Glauber dynamics of the Ising ferromagnet in a field on the checkerboard lattice

Every site of the checkerboard lattice (each site has 4 axial bonds and 2 diagonal bonds) has a spin + or −. A configuration's weight has a factor 5/4 per axial bond with equal spins, 5/3 per diagonal bond with equal spins and 3 per +. At rate 1 each site is redrawn given the rest. Bound the generator's least nonzero decay rate Δ, for all large periodic systems whose sides are multiples of 6 cells.

All bounds and ranges are rounded outwards (lower limits down, upper ones up). The percentage width comes from the printed bounds.

Dobrushin's bound. A one-site difference between two coupled copies heals at rate 1. It spreads to a neighbour no faster than its influence, the total variation by which it changes that neighbour's law. So Δ ≥ 1 − Σ influence. Throughout, outside neighbours are treated as independent, even if shared or adjacent, which only adds cases. A site's law, as one neighbour (the partner) changes, with one row for each value of its odds:
other neighbours | odds +:− without the partner | P(+) if the partner is +, − | influence (decimals rounded up)
axial bond (largest only):
axial +++, diagonal −− | 135:64 | 675/931, 27/43 | 0.0972
axial ++−, diagonal +− | 15:4 | 75/91, 3/4 | 27/364
axial ++−, diagonal −− | 27:20 | 27/43, 27/52 | 243/2236
axial +−−, diagonal +− | 12:5 | 3/4, 48/73 | 27/292
axial +−−, diagonal −− | 108:125 | 27/52, 432/1057 | 0.1106
axial −−−, diagonal ++ | 64:15 | 16/19, 256/331 | 432/6289
axial −−−, diagonal +− | 192:125 | 48/73, 768/1393 | 0.1063
axial −−−, diagonal −− | 1728:3125 | 432/1057, 6912/22537 | 0.1021
diagonal bond (largest only):
axial ++++, diagonal − | 1125:256 | 1875/2131, 675/931 | 0.1549
axial +++−, diagonal − | 45:16 | 75/91, 27/43 | 768/3913
axial ++−−, diagonal + | 5:1 | 25/28, 3/4 | 1/7
axial ++−−, diagonal − | 9:5 | 3/4, 27/52 | 3/13
axial +−−−, diagonal + | 16:5 | 16/19, 48/73 | 256/1387
axial +−−−, diagonal − | 144:125 | 48/73, 432/1057 | 0.2489
axial −−−−, diagonal + | 256:125 | 256/331, 768/1393 | 0.2221
axial −−−−, diagonal − | 2304:3125 | 768/1393, 6912/22537 | 0.2447
With the largest influences rounded up, 1 − (4·0.1106 + 2·0.2489) gives Δ ≥ 0.0598.

Pairs. Minus the generator is a sum H of projectors hₓ = 1 − (conditional average over site x), which commute unless adjacent, so H² ≥ H + Σ{h,h′} over bonds. Also {h,h′} ≥ −c(h + h′), with c the two sites' maximal correlation given the rest. The largest distinct values:
bond | their odds without each other | joint weights | c²
axial | 108:125, 108:125 | [[11664,10800], [10800,15625]] | 0.01222
diagonal | 144:125, 144:125 | [[20736,10800], [10800,15625]] | 0.06192
So the largest c on each bond equals the largest influence, and this gains nothing on Dobrushin.

The coefficient of h may depend on the other sites, which h leaves alone. An exact check shows {h,h′} + ah + a′h′ ≥ 0 with these a, listed by the site's odds without its partner, for partner +, −:
diagonal bond: 3125:256 → 0.18, −0.02; 1125:256 → 0.31, −0.01; 2304:3125 → 0.54, 0.25; 125:16 → 0.21, −0.01; 144:125 → 0.41, 0.16; 256:125 → 0.32, 0.09; 45:16 → 0.35, 0.01; 5:1 → 0.28, −0.01; 9:5 → 0.38, 0.06; 16:5 → 0.28, 0.04
axial bond: 3125:192 → 0.08, −0.01; 375:64 → 0.09, 0; 1728:3125 → 0.32, 0.04; 135:64 → 0.17, 0; 192:125 → 0.19, 0.01; 125:12 → 0.09, −0.01; 15:4 → 0.11, 0; 27:20 → 0.21, 0.01; 20:3 → 0.07, 0.01; 108:125 → 0.27, 0.01; 64:15 → 0.09, 0.01; 12:5 → 0.14, 0.01
Over its bonds, a site's a add up, for example, to −0.01 + 0.35 + 0 + 3·0.11 = 0.67 amid axial +++−, diagonal +−; 2·0.28 − 2·0.01 + 2·0.07 = 0.68 amid axial ++−−, diagonal ++; −0.01 + 0.38 + 2·0 + 2·0.14 = 0.65 amid axial ++−−, diagonal +−; 2·0.28 + 3·0.01 + 0.09 = 0.68 amid axial +−−−, diagonal ++; 0.41 + 0.04 + 0.19 + 3·0.01 = 0.67 amid axial +−−−, diagonal +−; 2·0.01 + 0 + 3·0.21 = 0.65 amid axial +++−, diagonal −−; 2·0.06 + 2·0.01 + 2·0.27 = 0.68 amid axial ++−−, diagonal −−. The largest possible sum is 0.68, so Δ ≥ 0.32.

Clusters. A semidefinite program shares the products in H² among the bonds and the connected sets of k sites, so that each set's Σb{h,h′} + Σah is ≥ 0 for every boundary. Then Δ ≥ 1 − Σa, summed over the sets that contain a site.
k | shapes | boundary cases | Δ ≥ (each a constant) | Δ ≥ (each a depends on the neighbours) | unknowns in the latter | seconds
2 | 2 | 133 | 0.0602 | 0.362 | 44 | 0.05
3 | 4 | 2394 | 0.0927 | 0.457 | 274 | 5
Without the positive products of non-neighbours, k = 3 gives 0.405.

Upper bound. Δ ≤ ⟨H²⟩/⟨H⟩ for any test function. Take Σεₓuₓ, with u = 1, −1 on +, − and ε of one sign. With dₓ = hₓuₓ, the ratio is 1 + 2Σ_bonds Re(ε*ε′)⟨dd′⟩/Σ_sites |ε|²⟨d²⟩. Each average lies between its extremes over all boundary conditions of a surrounding patch:
patch | ⟨d²⟩ | ⟨dd′⟩ axial | ⟨dd′⟩ diagonal | Δ ≤
10 sites (0.04 s) | 0.228 to 0.523 | −0.036 to −0.0072 | −0.0849 to −0.02 | 0.869
14 sites (0.06 s) | 0.23 to 0.439 | −0.0279 to −0.0073 | −0.0661 to −0.0202 | 0.842
20 sites (0.8 s) | 0.234 to 0.328 | −0.0171 to −0.0076 | −0.0451 to −0.0206 | 0.782
Per cell, the last is 1 + (−8·0.0076 − 4·0.0206)/(2·0.328). So 0.457 ≤ Δ ≤ 0.782, a width of 42% of the upper bound.